Ground state of 13 particles with the logarithmic repulsion −ln r on a ring torus

13 identical classical particles lie on the torus (ρ − 2)² + z² = 1 (ρ is the distance from the z axis). Each of the 78 pairs adds v = −ln r, with r the straight-line distance. Enclose the lowest energy E₀ over all configurations.

Bounds are rounded outwards (lower ones down, upper ones up). Gaps come from the printed bounds, and shares of the gap are rounded so that they add up.

The tangent in r² at r = 4.42 gives v ≥ −0.98614 − 0.025594r² (rounded outwards). All points lie in a ball of squared radius 9, so Σ_pairs r² ≤ 1521, and E₀ ≥ −115.9. A regular 13-gon at ρ = 3 has the distances 1.436, 2.788, 3.979, 4.938, 5.61, 5.956. Unrounded, they give v = −0.36179, −1.0254, −1.3810, −1.5969, −1.7246, −1.7844, so E₀ ≤ −102.363.

The best of 600 numerical descents (point group Cs), with its particles grouped by place on the meridian, and with distances and energies from the unrounded positions:
particles | ρ | z | azimuths φ (°) | nearest r | Σv within
7 | 2.94 to 2.99 | 0.12 to 0.35 | 0 55 84 140 195 250 305 | 1.5 to 1.55 | −29.317
6 | 2.94 to 2.96 | −0.34 to −0.29 | 27 113 167 222 278 333 | 1.51 to 1.55 | −21.404
Pairs between rows add −51.739. The total, verified and rounded up, gives E₀ ≤ −102.460.

Let K(x, x′) = Σ_m K_m(s, s′) cos m(φ − φ′), s being the place on the meridian. If each K_m is a positive semidefinite form in a few functions of s, then Σ_ij K, with i = j included, is a sum of squares. Subtracting it and sharing the one-body terms among the pairs gives E₀ ≥ 78 min [v − 2K(x, x′) + W(x) + W(x′)] with W = −K(x, x)/12. With functions adapted to the trial configuration above, a semidefinite program picks K at sampled positions, and the minimum is then bounded rigorously on small cells that cover all positions. Its dual, the relaxed optimum, is a pair distribution that no configuration need have. The table gives its (uncertified) particle count and mean z in zones cut midway between the rows above, omitting zones with under 0.01 and merging neighbours whose means nearly coincide. Gaps are relative to 13a|v′(a)| = 13.0, with a = 1.55 the median nearest distance.
functions for m = 0, 1, … | relaxed optimum | lower bound | gap | seconds
4 1 1 | 12.92 at ≈0, 0.08 at −0.33 | −108.86 | 49% | 3.8
4 3 1 1 1 | 13 at ≈0 | −104.27 | 14% | 4.0
6 5 3 2 2 1 1 | 13 at ≈0 | −102.927 | 3.6% | 5.4
8 7 5 5 3 3 2 2 1 1 | 6.41 at 0.32, 6.59 at −0.31 | −102.490 | 0.23% | 7.6
10 9 9 7 7 5 5 4 3 2 2 1 1 1 | 6.5 at 0.32, 6.5 at −0.32 | −102.481 | 0.16% | 13

A harmonic costs nothing on a thin ring where its own sum vanishes. On the trial's largest row, the unrounded angles give Σ_ij cos m(φ − φ′) = 0.24, 0.27, 0.42, 0.78, 1.77, 15.14, 19.72, 2.31, 0.75, 0.53, 0.67, 0.67, 48.39 for m = 1 to 13. Of the best kernel's gap of 0.021 (with shares from unrounded values), 24% is the trial's Σ_ij K, led by m = 5 (8%), m = 4 (6%) and m = 1 (5%). Passing from sampled positions to whole cells loses 21%, and the rest is pairs above the minimum.

In all, −102.481 ≤ E₀ ≤ −102.460, a gap of 0.16% against the tangent's 103%.